One electron in He₂H₂⁵⁺, with neighbouring nuclei 1.2 bohr apart

Nuclei of charges 1, 2, 2 and 1 are fixed in that order on a line, 1.2 bohr apart. In atomic units and in the continuum, an electron has h = −∇²/2 − Σ Zₖ/rₖ. Bound its lowest level E.

Final and intermediate bounds are rounded outwards (lower ones down, upper ones up), with their coefficients and those of P rounded in the safe direction. Gaps come from the printed bounds.

1. The united atom. With kinetic shares 1/6, 1/3, 1/3, 1/6, h is an average of atoms of charge 6, so E ≥ −6²/2 = −18.

2. One function on each nucleus. With K = (κ² − ∇²)/2, each 1/rₖ is K/κ on e^(−κrₖ) and at most K/(2κ) on its K-orthogonal complement (Coulomb Sturmians). In K's inner product their normalized overlap is S = (1 + κd)e^(−κd) at distance d. So h's nth level is at least −κ²/2 if Σ Zₖ + λₙ ≤ 2κ, where λₙ is the nth largest eigenvalue of SₖₗZₗ.
At κ = 4.06, S is at most 0.0450 (d = 1.2), 0.0007 (d = 2.4) and 0.0001 (d = 3.6), and λ₁ is at most the largest row sum with the weights 0.083, 1, 1, 0.083:
nuclei 1 and 4: 1 + (2·0.0450 + 2·0.0007 + 0.083·0.0001)/0.083 ≤ 2.102
nuclei 2 and 3: 2 + 2.083·0.0450 + 0.083·0.0007 ≤ 2.094
As 6 + 2.102 ≤ 2·4.06, E ≥ −4.06²/2 ≥ −8.242.

3. Sharing between pairs of nuclei. Take a charge 1 from each end of 1–3, 2–4 and a charge 1 from each end of 2–3, and share the kinetic energy in proportion to charge. That makes h an average of diatomics h′ with charges 3 and 3. Let R be a diatomic's length, and r₁ and r₂ the distances to its ends. Put ξ = (r₁ + r₂)/R, η = (r₂ − r₁)/R, x = η² and ψ = (ξ + c)^σ·e^(−pξ)P(x), with σ = 6R/(2p) − 1. Then h′ψ/ψ + 2p²/R² = (GP/P − f)/(2r₁r₂), where y = 1/(ξ + c),
f = σ[2pc + σ + 1 − 2(p(c² − 1) + cσ)y + (σ − 1)(c² − 1)y²] and GP = (1 − x)(p²P − 2P′ − 4xP″) + 4xP′.
By Barta's inequality, P > 0 and GP ≥ P·max f prove that h′ is at least −2p²/R². P comes from the power series, and a polynomial is nonnegative on [0, 1] if its coefficients' running sums are.
R = 2.4, p = 4.1: σ = 14.4/8.2 − 1 ≈ 0.75610, and c = 0.9 gives f ≤ 6.908 + 0.149y + 0.036y² ≤ 6.997 for 0 < y ≤ 1/1.9. P = 1 + 4.906x + 5.064x² + 2.283x³ + 0.592x⁴ has GP − 6.997P = 0.001 + 0.000578x + 0.013172x² + 0.011239x³ + 10.056066x⁴ − 9.95152x⁵, with running sums 0.001, 0.001578, 0.01475, 0.025989, 10.082055, 0.130535. So h′ ≥ −2·4.1²/2.4² ≥ −5.837.
R = 1.2, p = 2.33: σ = 7.2/4.66 − 1 ≈ 0.54506, and c = 0.89 gives f ≤ 3.103 + 0.052y² ≤ 3.118 for 0 < y ≤ 1/1.89. P = 1 + 1.155x + 0.347x² + 0.049x³ has GP − 3.118P = 0.0009 + 0.0061895x + 0.0015028x² + 0.2874058x³ − 0.2660161x⁴, with running sums 0.0009, 0.0070895, 0.0085923, 0.2959981, 0.029982. So h′ ≥ −2·2.33²/1.2² ≥ −7.541.
Hence E ≥ −(2/3)·5.837 − (1/3)·7.541 = −6.405.

4. A ball around each nucleus. For any vector field F, −∇² ≥ div F − F². Take F outward, of size Z(1 − x²) with x = r/a, in disjoint balls of radius a, and zero outside. In a ball that leaves the potential −W, with W ≤ Z²(1 − x²)²/2 + 2Zx/a + Σ Zₖ/(dₖ − ax), summed over the other nuclei at distances dₖ. That sum is convex, so it lies below its chord. The resulting quartic is convex for x ≥ 0.6, and below that x² − x⁴/2 ≥ 0.82x². Outside the balls the attraction is harmonic, so it peaks on a surface, where it's below W. Hence E ≥ −max W.
Nuclei 1 and 4, a = 0.6: the chord runs from 2/1.2 + 2/2.4 + 1/3.6 ≤ 2.778 to 2/0.6 + 2/1.8 + 1/3 ≤ 4.778, so
W ≤ 3.278 + 5.334x − x² + x⁴/2 ≤ max(3.278 + 0.6·5.334 − 0.36·0.82, 8.112) = 8.112.
Nuclei 2 and 3, a = 0.6: the chord runs from 3/1.2 + 1/2.4 ≤ 2.917 to 3/0.6 + 1/1.8 ≤ 5.556, so
W ≤ 4.917 + 9.306x − 4x² + 2x⁴ ≤ max(4.917 + 0.6·9.306 − 0.36·3.28, 12.223) = 12.223.
So E ≥ −12.223.

5. A trial state. Put e^(−s) at nucleus 2, with s = 2.1r. Its kinetic energy is (1/2)·2.1², and its potential is 2.1·v(s), with v = 1/s − (1/s + 1)e^(−2s).
Charge 2 at the centre: v = 1.
Charge 3 at distance 1.2: s = 2.52 and v ≥ 0.38778.
Charge 1 at distance 2.4: s = 5.04 and v ≥ 0.19836.
So E ≤ (1/2)·2.1² − 2.1·(2 + 3·0.38778 + 0.19836) ≤ −4.854.

Result: −6.405 ≤ E ≤ −4.854. Relative to the trial state's total binding, 4.854, the gaps are 271% (united atom), 69.8% (Sturmians), 32.0% (pairs of nuclei) and 152% (balls). A Gaussian basis gives −5.243 (uncertified), 1.162 above the lower bound and 0.389 below the upper. The nuclei repel by 8/1.2 + 4/2.4 + 1/3.6 ≥ 8.611, so the total is at least 2.206, above the −2 of separated nuclei.

Second case. Nuclei of charges 1, 2, 2 and 1 are fixed in that order on a line, 1.65 bohr apart.

1. The united atom. As in the last case.

2. One function on each nucleus.
At κ = 4.02, S is at most 0.0101 (d = 1.65), 0.0001 (d = 3.3) and 0.0001 (d = 4.95), and λ₁ is at most the largest row sum with the weights 0.02, 1, 1, 0.02:
nuclei 1 and 4: 1 + (2·0.0101 + 2·0.0001 + 0.02·0.0001)/0.02 ≤ 2.021
nuclei 2 and 3: 2 + 2.02·0.0101 + 0.02·0.0001 ≤ 2.021
As 6 + 2.021 ≤ 2·4.02, E ≥ −4.02²/2 ≥ −8.081.

3. A ball around each nucleus.
Nuclei 1 and 4, a = 0.825: the chord runs from 2/1.65 + 2/3.3 + 1/4.95 ≤ 2.021 to 2/0.825 + 2/2.475 + 1/4.125 ≤ 3.475, so
W ≤ 2.521 + 3.879x − x² + x⁴/2 ≤ max(2.521 + 0.6·3.879 − 0.36·0.82, 5.9) = 5.9.
Nuclei 2 and 3, a = 0.825: the chord runs from 3/1.65 + 1/3.3 ≤ 2.122 to 3/0.825 + 1/2.475 ≤ 4.041, so
W ≤ 4.122 + 6.768x − 4x² + 2x⁴ ≤ max(4.122 + 0.6·6.768 − 0.36·3.28, 8.89) = 8.89.
So E ≥ −8.89.

4. A trial state. Put e^(−s) at nucleus 2, with s = 2r. Its kinetic energy is (1/2)·2², and its potential is 2·v(s), with v = 1/s − (1/s + 1)e^(−2s).
Charge 2 at the centre: v = 1.
Charge 3 at distance 1.65: s = 3.3 and v ≥ 0.30125.
Charge 1 at distance 3.3: s = 6.6 and v ≥ 0.15151.
So E ≤ (1/2)·2² − 2·(2 + 3·0.30125 + 0.15151) ≤ −4.110.

Result: −8.081 ≤ E ≤ −4.110. Relative to the trial state's total binding, 4.110, the gaps are 338% (united atom), 96.6% (Sturmians) and 116% (balls). A Gaussian basis gives −4.355 (uncertified). The nuclei repel by 8/1.65 + 4/3.3 + 1/4.95 ≥ 6.262, so the total is at least −1.819, above the −2 of separated nuclei.

Third case. Nuclei of charges 1, 2, 2 and 1 are fixed in that order on a line, 3 bohr apart.

1. The united atom. As in the last case.

2. A ball around each nucleus.
Nuclei 1 and 4, a = 1.5: the chord runs from 2/3 + 2/6 + 1/9 ≤ 1.112 to 2/1.5 + 2/4.5 + 1/7.5 ≤ 1.912, so
W ≤ 1.612 + 2.134x − x² + x⁴/2 ≤ max(1.612 + 0.6·2.134 − 0.36·0.82, 3.246) = 3.246.
Nuclei 2 and 3, a = 1.5: the chord runs from 3/3 + 1/6 ≤ 1.167 to 3/1.5 + 1/4.5 ≤ 2.223, so
W ≤ 3.167 + 3.723x − 4x² + 2x⁴ ≤ max(3.167 + 3.723²/(4·3.28), 4.89) = 4.89.
So E ≥ −4.89.

3. A trial state. Put e^(−s) at nucleus 2, with s = 2r. Its kinetic energy is (1/2)·2², and its potential is 2·v(s), with v = 1/s − (1/s + 1)e^(−2s).
Charge 2 at the centre: v = 1.
Charge 3 at distance 3: s = 6 and v ≥ 0.16665.
Charge 1 at distance 6: s = 12 and v ≥ 0.083333.
So E ≤ (1/2)·2² − 2·(2 + 3·0.16665 + 0.083333) ≤ −3.166.

Result: −4.89 ≤ E ≤ −3.166. Relative to the trial state's total binding, 3.166, the gaps are 469% (united atom) and 54.5% (balls). The nuclei repel by 8/3 + 4/6 + 1/9 ≥ 3.444, so the total is at least −1.446, above the −2 of separated nuclei.